Casimir bounds for Fe₄ as a sulfide-bridged cubane

Sites 1, 2, 3 are Fe²⁺ (s = 2); site 4 is Fe³⁺ (s = 5/2). H = Σ J Sᵢ·Sⱼ over 6 bonds (model values, cm⁻¹):
J = 200 on 1–4, 2–4, 3–4
J = 100 on 1–2, 1–3, 2–3
Bound E₀, the lowest of its 750 energies, by splitting H into solvable pieces.

Bounds are rounded outwards (lower ones down, upper ones up). Gaps come from the printed bounds.

If H is a sum of pieces, E₀ is at least the sum of their lowest eigenvalues. S(A) sums the spins on the sites A, so S(A)² = Σ s(s+1) + 2Σ Sᵢ·Sⱼ. Two such spins of sizes a and b, coupled to c (written a ⊗ b → c), have S(A)·S(B) = [c(c+1) − a(a+1) − b(b+1)]/2. Images are under the 6 symmetries generated by (2 3) and (1 2).

Minimizing each bond, E₀ ≥ −3×100×2×(2 + 1) − 3×200×2×(5/2 + 1) = −6000. That would need S₁·S(2,3,4) = −2×6 − 7 = −19, below its minimum −15.

A star is a site with some of its neighbours. A linear program shares the couplings among stars:
  50 S₁·S(2,3,4) ≥ −50×2×(13/2 + 1) = −750; likewise S₂·S(1,3,4) and S₃·S(1,2,4)
  150 S₄·S(1,2,3) ≥ −150×(5/2)×(6 + 1) = −2625
Pairs in several pieces get their full J: 2×50 = 100 on 1–2; 150 + 50 = 200 on 1–4 (and pairs equivalent by symmetry). So E₀ ≥ −3×750 − 2625 = −4875. No weights do better: ⟨Sᵢ·Sⱼ⟩ = −55/12 on 1–2, 1–3, 2–3; −35/6 on 1–4, 2–4, 3–4 obeys all such inequalities at this energy. But it makes S(1,2,3,4)² = 26.75 + 2×(−3×55/12 − 3×35/6) = −35.75, below its minimum 0.75.

Adding triangles and tetrahedra:
  50 S(1,2,4)² ≥ 50×(1/2)×(3/2) = 37.5; likewise S(1,3,4)² and S(2,3,4)²
Pairs in several pieces get their full J: 2×100 = 200 on 1–4 (and pairs equivalent by symmetry). Subtract the squares' s(s+1) terms, 300×6 + 150×8.75 = 3112.5. So E₀ ≥ 3×37.5 − 3112.5 = −3000. Bicliques such as S(1,2)·S(3,4) gain nothing.

S(A)², S(B)² and S(A)·S(B) commute, so mixed pieces are solvable too, bonded or not:
  200 S₄·S(1,2,3) + 50 S(1,2,3)² is least at 5/2 ⊗ 5 → 5/2: 200×(−15) + 50×30 = −1500
Subtract the squares' s(s+1) terms, 150×6 = 900. So E₀ ≥ −1500 − 900 = −2400.

Any state's mean energy bounds E₀ from above. A collinear state with 4 down frustrates 1–2, 1–3, 2–3 and gives −3×1000 + 3×400 = −1800. In a coupled state Sᵢ acts as gᵢS(A) (projection theorem), with g = 1 at first. Joining A to B adds the energy K times the product S(A)·S(B), where K = Σ J gᵢgⱼ over the bonds between them:
  Align S(1,2) to 4: g = 1/2, inner bonds 100×4 = 400.
  S(1,2) with S₃, 4 ⊗ 2 → 5: product (30 − 20 − 6)/2 = 2, K = 2×100×(1/2) = 100, energy 200; g scales by (20 + 2)/30 = 11/15 and 4/15.
  S(1,2,3) with S₄, 5 ⊗ 5/2 → 5/2: product (8.75 − 30 − 8.75)/2 = −15, K = 2×200×(11/30) + 200×(4/15) = 200, energy −3000.
So E₀ ≤ 400 + 200 − 3000 = −2400, with S = 5/2.

method | certified E₀ | relative gap to −2400.0
6 bonds | ≥ −6000.0 | 150%
+ 16 stars | ≥ −4875.0 | 103%
+ 5 triangles and tetrahedra | ≥ −3000.0 | 25%
+ 3 bicliques | ≥ −3000.0 | 25%
1 piece as above | ≥ −2400.0 | 0
SDP, ⟨O†O⟩ ≥ 0 for O linear in the spins (2 moments, <0.1 s) | ≥ −2650.1 | 10%
SDP, O quadratic (8 moments, <0.1 s) | ≥ −2412.6 | 0.53%
collinear | ≤ −1800.0 | 25%
coupled | ≤ −2400.0 | 0

The bounds meet: E₀ = −2400 cm⁻¹ exactly, and the coupled state minimizes every piece of the last split at once.